When does the finite-range well r²(1 − r)² first bind in four dimensions, ℓ = 0? Pointwise and averaged bounds

Take H = −∇² − g v(r) (ħ = 1, mass ½) in the continuum in four dimensions, with v(r) = r²(1 − r)² for r < 1 and v = 0 beyond. Bound states with ℓ = 0 appear at g = g₁, g₂, …. Write the radial function at zero energy as f, and bound g₁ by iterating from f₀ = 1. Compare the start 1 − r²/2, and the case of ℓ = 1.

Bounds are rounded outwards (lower ones down, upper ones up), and Temple's parameter ρ is rounded down. Errors and gaps come from the printed numbers.

Let h = Gf be the bounded solution of −h″ − 3h′/r = v f on r ≤ 1 with h′(1) = −2h(1), which joins on to the radial function 1/r² outside. G has a positive kernel and eigenvalues 1/gⱼ, so g₁ lies between the extremes of f/Gf for any positive f (Collatz–Wielandt). Put fₙ₊₁ = Gfₙ.

v f₀ = r² − 2r³ + r⁴
f₁ = 1/120 − r⁴/24 + 2r⁵/35 − r⁶/48
f₀/f₁ has its minimum 1/(1/120) = 120 at r = 0, and has its maximum 1/(1/336) = 336 at r = 1.
v f₁ = r²/120 − r³/60 + r⁴/120 − r⁶/24 + 59r⁷/420 − 99r⁸/560 + 83r⁹/840 − r¹⁰/48
f₂ = 89/1663200 − r⁴/2880 + r⁵/2100 − r⁶/5760 + r⁸/1920 − 59r⁹/41580 + 33r¹⁰/22400 − 83r¹¹/120120 + r¹²/8064
f₁/f₂ has its minimum (1/120)/(89/1663200) = 13860/89 ≈ 155.73 at r = 0, and has its maximum (1/336)/(7/411840) = 8580/49 ≈ 175.10 at r = 1. Then f₃ and f₄ are found in the same way, but not written out.

G is symmetric, so aᵢ₊ⱼ = ∫₀¹ r³ v fᵢ fⱼ dr depends only on i + j, and each aₖ/aₖ₊₁ is a Rayleigh quotient above g₁.
a₀ = 1/6 − 2/7 + 1/8 = 1/168 ≈ 0.005952381
a₁ = 1/720 − 1/420 + 1/960 − 1/240 + 59/4620 − 33/2240 + 83/10920 − 1/672 = 7/205920 ≈ 0.00003399378, a₀/a₁ = 8580/49 ≈ 175.1020
a₂ ≈ 2.0326594×10⁻⁷, a₁/a₂ = 159536160/953947 ≈ 167.2380
a₃ ≈ 1.2231244×10⁻⁹, a₂/a₃ ≈ 166.1858
a₄ ≈ 7.3673194×10⁻¹², a₃/a₄ ≈ 166.0203

Temple's inequality needs a number ρ ≤ g₂. Here Tr G = ∫₀¹ r v dr/2 = 1/120 ≈ 0.0083333, so g₁ ≤ a₁/a₂ ≤ 167.3 gives g₂ ≥ 1/(1/120 − 1/167.3) ≥ 424. With ρ = 424, g₁ ≥ (ρaₖ₊₁ − aₖ)/(ρaₖ₊₂ − aₖ₊₁) if the numerator is positive, and k = 0 gives about 0.00846098/0.0000521910. The row for fₙ gives the extremes of fₙ₋₁/fₙ, and then Temple's lower and Rayleigh's upper bound from the unrounded moments up to a₂ₙ, each pair with its relative gap.

iterate | least ratio | greatest | gap/g₁ | Temple | Rayleigh | gap/g₁
f₁ | 120 | 336 | 130% | 162.1 | 167.3 | 3.1%
f₂ | 155 | 175.2 | 12% | 165.913 | 166.021 | 0.065%
f₃ | 163.9 | 167.3 | 2.0% | 165.9854 | 165.98837 | 0.0018%
f₄ | 165.62 | 166.19 | 0.34% | 165.987380 | 165.987465 | 0.000051%

A validated node count gives 165.9874381 < g₁ < 165.9874382, and g₂ ≈ 979.6. Measured from the middle of that interval, the last step divided the least ratio's error by 5.7 and Rayleigh's by 35. Knowing g₂ ≥ 979 would raise Temple's bound at f₂ to 165.98647, and cut its error from 0.045% to 0.00058%.

Starting instead from f₀ = 1 − r²/2:
v f₀ = r² − 2r³ + r⁴/2 + r⁵ − r⁶/2
f₁ = 23/3360 − r⁴/24 + 2r⁵/35 − r⁶/96 − r⁷/63 + r⁸/160
f₀/f₁ has an interior minimum just above 143 at r ≈ 0.27, and has its maximum (1/2)/(23/10080) = 5040/23 ≈ 219.13 at r = 1.
v f₁ = 23r²/3360 − 23r³/1680 + 23r⁴/3360 − r⁶/24 + 59r⁷/420 − 559r⁸/3360 + 313r⁹/5040 + 139r¹⁰/5040 − 143r¹¹/5040 + r¹²/160
f₂ = 3/70400 − 23r⁴/80640 + 23r⁵/58800 − 23r⁶/161280 + r⁸/1920 − 59r⁹/41580 + 559r¹⁰/403200 − 313r¹¹/720720 − 139r¹²/846720 + 11r¹³/75600 − r¹⁴/35840
f₁/f₂ has its minimum (23/3360)/(3/70400) = 10120/63 ≈ 160.63 at r = 0, and has its maximum (23/10080)/(64819/4843238400) = 11051040/64819 ≈ 170.49 at r = 1.
a₀ = 1/6 − 2/7 + 2/9 − 3/40 − 1/22 + 1/48 = 197/55440 ≈ 0.003553391
a₁ ≈ 0.00002112031, a₀/a₁ = 146284320/869471 ≈ 168.2452
a₂ ≈ 1.269856×10⁻⁷, a₁/a₂ ≈ 166.3205
So a₁/a₂ gives g₁ ≤ 166.33, an error of 0.21% instead of 0.79%, and f₁/f₂ lies between 160.6 and 170.5, a gap of 6.0% instead of 12%.

For ℓ = 1, the radial function is r f, −h″ − 5h′/r = v f with h′(1) = −4h(1), and aᵢ₊ⱼ = ∫₀¹ r⁵ v fᵢ fⱼ dr. From f₀ = 1:
v f₀ = r² − 2r³ + r⁴
f₁ = 1/240 − r⁴/32 + 2r⁵/45 − r⁶/60
f₀/f₁ has its minimum 1/(1/240) = 240 at r = 0, and has its maximum 1/(1/1440) = 1440 at r = 1.
v f₁ = r²/240 − r³/120 + r⁴/240 − r⁶/32 + 77r⁷/720 − 197r⁸/1440 + 7r⁹/90 − r¹⁰/60
f₂ = 269/22809600 − r⁴/7680 + r⁵/5400 − r⁶/14400 + r⁸/3072 − 77r⁹/84240 + 197r¹⁰/201600 − 7r¹¹/14850 + r¹²/11520
f₁/f₂ has its minimum (1/240)/(269/22809600) = 95040/269 ≈ 353.31 at r = 0, and has its maximum (1/1440)/(11/7862400) = 5460/11 ≈ 496.36 at r = 1.
a₀ = 1/8 − 2/9 + 1/10 = 1/360 ≈ 0.002777778
a₁ = 1/1920 − 1/1080 + 1/2400 − 1/384 + 77/9360 − 197/20160 + 7/1350 − 1/960 = 11/1965600 ≈ 5.596256×10⁻⁶, a₀/a₁ = 5460/11 ≈ 496.3636
a₂ ≈ 1.276780×10⁻⁸, a₁/a₂ = 540283392/1232651 ≈ 438.3101
a₃ ≈ 2.993304×10⁻¹¹, a₂/a₃ ≈ 426.5454
a₄ ≈ 7.066837×10⁻¹⁴, a₃/a₄ ≈ 423.5705
Tr G² = 71/11404800 ≈ 6.22545×10⁻⁶ and g₁ ≤ a₁/a₂ ≤ 438.4 allow ρ = 988. Temple's quotient at f₂ is about (1.68060×10⁻⁸)/(3.98873×10⁻¹¹), so the moments give 421.3 ≤ g₁ ≤ 423.6, while f₁/f₂ lies between 353 and 497. These gaps are 0.54% and 34% of the node count's g₁ ≈ 422.4.